Lehmann's bounds on three ¹A₁g levels of H₇⁵⁺ (centred hexagon, R = 3 bohr)

Two electrons move in the continuum around fixed nuclei: H(2), H(3), H(4), H(5), H(6) and H(7) go round a regular hexagon, at a distance R from H(1) at its centre, where R = 3. In atomic units Ĥ = h₁ + h₂ + 1/r₁₂, with h = −∇²/2 − 1/r_H(1) − 1/r_H(2) − 1/r_H(3) − 1/r_H(4) − 1/r_H(5) − 1/r_H(6) − 1/r_H(7). Energies omit the nuclear repulsion, 12·1/3 + 6·1/5.196 + 3·1/6 ≈ 5.655. The point group is D6h, with H(1) at (0, 0, 0) and H(2) at (3.00, 0, 0) and the others placed by symmetry. In the sector ¹A₁g (totally symmetric), the levels are E₀ ≤ E₁ ≤ …, with each multiplet counted once. Enclose the lowest few together.

Energy bounds are rounded outwards (lower ones and ρ down, upper ones up), and certified gaps are rounded up. Heights above E₀ and their percentages come from the printed bounds.

The states of h below −1.03 are counted by the eigenvalues above 1 of its Birman–Schwinger kernel. Expanding that in 1428 Sturmians, with a bound on the rest, shows that eigenvalue number 26 is at most 0.976, so there are only 25: 4×a₁g + 3×e₁u + 3×e₂g + b₁u + 3×a₂u + e₁g + b₂u + e₂u. Gaussian orbitals |i⟩ approximate those. Bounds on their residuals prove h ≥ Σ eᵢ|i⟩⟨i| − 1.03(1 − P), where P projects on all 25. These are the main ones used below, with their radius about the centre of charge, their mean inverse distance from each kind of centre (which shows where they sit) and their e:

orbital | √⟨r²⟩ | ⟨1/r_H(1)⟩ | ⟨1/r_H(2)⟩ | e
1a₁g | 1.79 | 0.94 | 0.35 | −2.5274
1e₁u | 2.82 | 0.41 | 0.39 | −2.1754
2a₁g | 2.86 | 0.66 | 0.38 | −2.0046
1e₂g | 3.13 | 0.35 | 0.40 | −1.9282
3a₁g | 3.3 | 0.40 | 0.26 | −1.3795
4a₁g | 4.6 | 0.39 | 0.26 | −1.2090

Without repulsion a configuration has its bare energy, the sum of its e. A state with an electron outside P is only known to lie above −2.5274 − 1.03 = −3.5574, a ceiling on every bound from these orbitals. Bazley's projection restores part of the repulsion: by Cauchy–Schwarz, 1/r₁₂ is at least the operator that is (Q r₁₂ Q)⁻¹ on a set Q of configurations and 0 elsewhere, so that replacement lowers every level.

Alone in Q, a configuration is lifted by 1/⟨r₁₂⟩, which is less than its true ⟨1/r₁₂⟩, while the others stay at their bare energies. The lowest few are:

sector | configuration | bare | ⟨r₁₂⟩ | bare + 1/⟨r₁₂⟩ | ⟨1/r₁₂⟩
¹A₁g | (1a₁g)² | −2.5274 − 2.5274 = −5.0548 | 2.281 | −4.62 | 0.591
¹A₁g | 1a₁g 2a₁g | −2.5274 − 2.0046 = −4.5320 | 2.948 | −4.19 | 0.536
¹A₁g | (1e₁u)² | −2.1754 − 2.1754 = −4.3508 | 3.534 | −4.07 | 0.429
¹A₁g | (2a₁g)² | −2.0046 − 2.0046 = −4.0092 | 3.686 | −3.74 | 0.381
¹A₁g | 1a₁g 3a₁g | −2.5274 − 1.3795 = −3.9069 | 3.536 | −3.62 | 0.356
¹A₁g | (1e₂g)² | −1.9282 − 1.9282 = −3.8564 | 4.005 | −3.61 | 0.391
¹A₁g | 1a₁g 4a₁g | −2.5274 − 1.2090 = −3.7364 | 4.535 | −3.52 | 0.318

That projection supplies a ρ ≤ Eₙ. Take the lowest n Ritz functions ψ of K correlated Gaussians, with upper bounds λ and residuals r = (Ĥ − λ)ψ. If their matrix of (Ĥ − x)(Ĥ − ρ) has k negative eigenvalues, then at least k levels lie between x and ρ, so Eₙ₋ₖ > x. That is Lehmann's bound. Even with half its kinetic energy, h is certified to stay above −3.6. So with T the electrons' kinetic energy and any s > 0, Ĥ + c ≥ (T + s)/2 for c = 7.2 + s/2. Dividing the product by Ĥ + c gives a weighted bound, in which (ρ + c)μ takes the place of ‖r‖² when x is near λ, for a certified μ ≥ 2⟨r|(T + s)⁻¹|r⟩. For comparison, "one by one" estimates the gap from applying that to single functions from the top down, each taking as its ρ the better of the result for the level above and Bazley's bound on it.

¹A₁g has 4·5/2 (a₁g⊗a₁g) + 3·4/2 (e₁u⊗e₁u) + 3·4/2 (e₂g⊗e₂g) + 1·2/2 (b₁u⊗b₁u) + 3·4/2 (a₂u⊗a₂u) + 1·2/2 (e₁g⊗e₁g) + 1·2/2 (b₂u⊗b₂u) + 1·2/2 (e₂u⊗e₂u) = 32 configurations. With Q made from the lowest orbitals:

orbitals | size of Q | E₀ ≥ | E₁ ≥ | E₂ ≥ | E₃ ≥
1 | 1 | −4.6165 | −4.5320 | −4.3508 | −4.0092
3 | 2 | −4.6085 | −4.5320 | −4.0476 | −4.0092
4 | 4 | −4.6006 | −4.1381 | −3.9897 | −3.9069
6 | 5 | −4.6000 | −4.1373 | −3.9799 | −3.9069
8 | 7 | −4.5979 | −4.1368 | −3.9787 | −3.9069
13 | 13 | −4.5926 | −4.1244 | −3.9760 | −3.7364
18 | 21 | −4.5916 | −4.1157 | −3.9696 | −3.6914
25 | 32 | −4.5910 | −4.1152 | −3.9671 | −3.6907

Take n = 3, ρ = −3.691, s = 1 and c = 7.7. In brackets is each Ritz value's gap to its weighted lower bound, with both rounded outwards:

K | λ₀ | λ₁ | λ₂ | seconds
3 | −4.491 (1.637) | −3.967 (1.501) | −3.821 (1.216) | 0.1
6 | −4.534 (0.509) | −4.039 (0.778) | −3.892 (0.776) | 0.4
12 | −4.566 (0.116) | −4.065 (0.416) | −3.924 (0.438) | 1.3
24 | −4.574 (0.029) | −4.080 (0.094) | −3.940 (0.164) | 4.5
48 | −4.5764 (0.0050) | −4.083 (0.017) | −3.944 (0.028) | 20
96 | −4.57677 (0.00068) | −4.0844 (0.0023) | −3.9453 (0.0048) | 69

At K = 96, the certified gaps compare with the estimates from the matrix's diagonal alone:

level | ‖r‖²/(ρ − λ) | unweighted gap | μ(ρ + c)/(ρ − λ) | weighted gap | one by one
E₀ | 0.0628/0.88577 ≈ 0.071 | 0.072 | 0.000148·4.009/0.88577 ≈ 0.00067 | 0.00068 | 0.0011
E₁ | 0.0779/0.3934 ≈ 0.20 | 0.21 | 0.000224·4.009/0.3934 ≈ 0.0023 | 0.0023 | 0.0063
E₂ | 0.0762/0.2543 ≈ 0.30 | 0.30 | 0.000301·4.009/0.2543 ≈ 0.0047 | 0.0048 | 0.0047

level | leading configurations (uncertified) | best enclosure | height above E₀
E₀ | (1a₁g)² 84%, 1a₁g 2a₁g 11% | [−4.57745, −4.57677] | —
E₁ | 1a₁g 2a₁g 42%, (1e₁u)² 33% | [−4.0867, −4.0844] | [0.49007, 0.49305] (±0.30%)
E₂ | (1e₁u)² 51%, 1a₁g 2a₁g 34% | [−3.9501, −3.9453] | [0.62667, 0.63215] (±0.44%)